Local energies of the spin-(1, ½) XXZ chain with single-ion anisotropy

Each cell n ∈ ℤ has spins aₙ and bₙ of lengths 1 and ½ (ħ = 1), and

H = Σₙ [aˣₙbˣₙ + aʸₙbʸₙ + bˣₙaˣₙ₊₁ + bʸₙaʸₙ₊₁ + 0.5 (aᶻₙbᶻₙ + bᶻₙaᶻₙ₊₁) + (aᶻₙ)²].

Bound the ground-state energy per cell, e, by Barta's inequality with Jastrow functions.

Bounds are rounded outwards (lower ones down, upper ones and ⟨H⟩ up). Gaps come from the printed bounds.

Turning every aₙ by π about z leaves no positive off-diagonal element. The ground state is then nonnegative, so for any ψ > 0, e is an average of the local energy Hψ/ψ per cell over configurations, and at least its minimum. For spins of length s and z component m, put ψ = φ Π √binomial(2s, s + m). A step from m to m ± 1 then contributes s ∓ m in place of a square root. A pattern lists the sites in the order a₁, b₁, a₂, … and repeats. In patterns, +, 0 and − are m = 1, 0 and −1.

For φ = 1 the local energy is 1.5 on +↑, −1.5 on +↓, −1 on 0↑, 0 on +↑+↓ and −1.25 on +↓0↓, and a search of all patterns finds nothing lower than −1.5.

For φ = Πₙ u^((aᶻₙ)²), lowering aᶻₙ and raising bᶻₙ multiplies φ by u^(−2aᶻₙ + 1); lowering bᶻₙ and raising aᶻₙ₊₁, by u^(2aᶻₙ₊₁ + 1) (with the values before the move).

pattern | local energy | at u = 6/5
+↑ | 1.5 | 1.5000
+↓ | 0.5 − 2u⁻¹ | −1.1667
0↑ | −u | −1.2000
+↑+↓ | 1 − u⁻¹ | 0.1667
+↓0↓ | 0.25 − u⁻¹ − 0.5u | −1.1833

Each piece of the local energy depends on at most two consecutive spins, so a configuration is a path through overlapping words, and the lowest is a cycle. The table shows a few, including the lowest from a search of them all, the pattern 0↑, so e ≥ −1.2.

For φ = Πₙ u^((aᶻₙ)²) v^(2 (aᶻₙbᶻₙ + bᶻₙaᶻₙ₊₁)), lowering aᶻₙ and raising bᶻₙ multiplies φ by u^(−2aᶻₙ + 1) v^(−2bᶻₙ₋₁ + 2aᶻₙ + 2aᶻₙ₊₁ − 1); lowering bᶻₙ and raising aᶻₙ₊₁, by u^(2aᶻₙ₊₁ + 1) v^(−2aᶻₙ − 2aᶻₙ₊₁ + 2bᶻₙ₊₁ − 1).

pattern | local energy | at u = 18/25, v = 19/23
+↑ | 1.5 | 1.5000
+↓ | 0.5 − 2u⁻¹v⁴ | −0.7936
0↑ | −u | −0.7200
+↑+↓ | 1 − u⁻¹v² | 0.0522
+↑−↓ | 1 − u⁻¹v⁻² | −1.0352
0↑0↓ | −uv⁻² | −1.0551
+↓0↑−↑0↓ | 0.25 − u⁻¹v² − 0.5u | −1.05781

With words of four spins, the search finds no cycle below the pattern +↓0↑−↑0↓, so e ≥ −1.0579.

For φ = Πₙ u^((aᶻₙ)²) v^(2 (aᶻₙbᶻₙ + bᶻₙaᶻₙ₊₁)) w^(aᶻₙaᶻₙ₊₁) t^(2 bᶻₙbᶻₙ₊₁), lowering aᶻₙ and raising bᶻₙ multiplies φ by u^(−2aᶻₙ + 1) v^(−2bᶻₙ₋₁ + 2aᶻₙ + 2aᶻₙ₊₁ − 1) w^(−aᶻₙ₋₁ − aᶻₙ₊₁) t^(2bᶻₙ₋₁ + 2bᶻₙ₊₁); lowering bᶻₙ and raising aᶻₙ₊₁, by u^(2aᶻₙ₊₁ + 1) v^(−2aᶻₙ − 2aᶻₙ₊₁ + 2bᶻₙ₊₁ − 1) w^(aᶻₙ + aᶻₙ₊₂) t^(−2bᶻₙ₋₁ − 2bᶻₙ₊₁).

pattern | local energy | at u = 11/14, v = 13/16, w = 10/9, t = 11/12
+↑ | 1.5 | 1.5000
+↓ | 0.5 − 2u⁻¹v⁴w⁻²t⁻² | −0.5694
0↑ | −ut⁻² | −0.9351
+↑+↓ | 1 − u⁻¹v²w⁻²t² | 0.4281
+↑−↓ | 1 − u⁻¹v⁻²w²t² | −1.0000
+↓0↓ | 0.25 − u⁻¹v²t⁻² − 0.5uv²w⁻²t⁻² | −0.9999
0↑0↓ | −uv⁻²t² | −1.0001
+↓0↑0↓ | 1/6 − (2/3)u⁻¹v² − (1/3)(uv⁻²wt² + uw⁻¹) | −0.9996

With words of six spins, the search finds no cycle below the pattern 0↑0↓, so e ≥ −1.0001.

A matrix-product state of bond dimension 32 gives e ≤ −0.895. Each row below optimizes one factor for every product of z components of its type and of even degree. Distances count places in the order above. The factors printed above were simplified, so a row of the same type can do better. A gap is the distance to −0.895 as a fraction of that bound's depth below the infinite-temperature energy of 2/3.

products | factors | e ≥ | gap | some lowest patterns | ⟨H⟩ in ψ | time
one site | 1 | −1.187 | 19% | 0↓, −↑ | −0.401 | 0.01 s
pairs, distance ≤ 1 | 3 | −1.056 | 10% | +↑−↓, +↓−↑, 0↑0↓ | −0.778 | 0.02 s
pairs, distance ≤ 2 | 5 | −1.00001 | 6.7% | +↑−↓, +↓−↑, 0↑0↓ | −0.749 | 0.03 s
pairs, distance ≤ 3 | 7 | −0.949 | 3.5% | 0↑0↓, +↓0↑−↑0↓, 0↑0↑0↓0↓ | −0.853 | 0.04 s
pairs, distance ≤ 4 | 9 | −0.933 | 2.4% | 0↑0↓, +↑+↓−↓, 0↑0↑0↓0↓ | −0.867 | 0.2 s
degree ≤ 4, distance ≤ 2 | 9 | −1.00001 | 6.7% | +↑−↓, +↓0↓, +↓−↑ | −0.695 | 0.08 s
degree ≤ 4, distance ≤ 3 | 19 | −0.948 | 3.4% | 0↑0↓, 0↑0↑0↓0↓, +↑0↓0↓+↑−↑−↓ | −0.847 | 0.3 s

So local energies and that state give −0.933 ≤ e ≤ −0.895. The lower bound comes from the optimized factors of the row “pairs, distance ≤ 4”, by a separate certificate that is not printed. For comparison, locally translation-invariant density matrices on seven spins give e ≥ −0.921 (2 s), a gap of 0.026, which is 1.5 times narrower than the 0.038 of local energies. Altogether, with those density matrices, −0.921 ≤ e ≤ −0.895.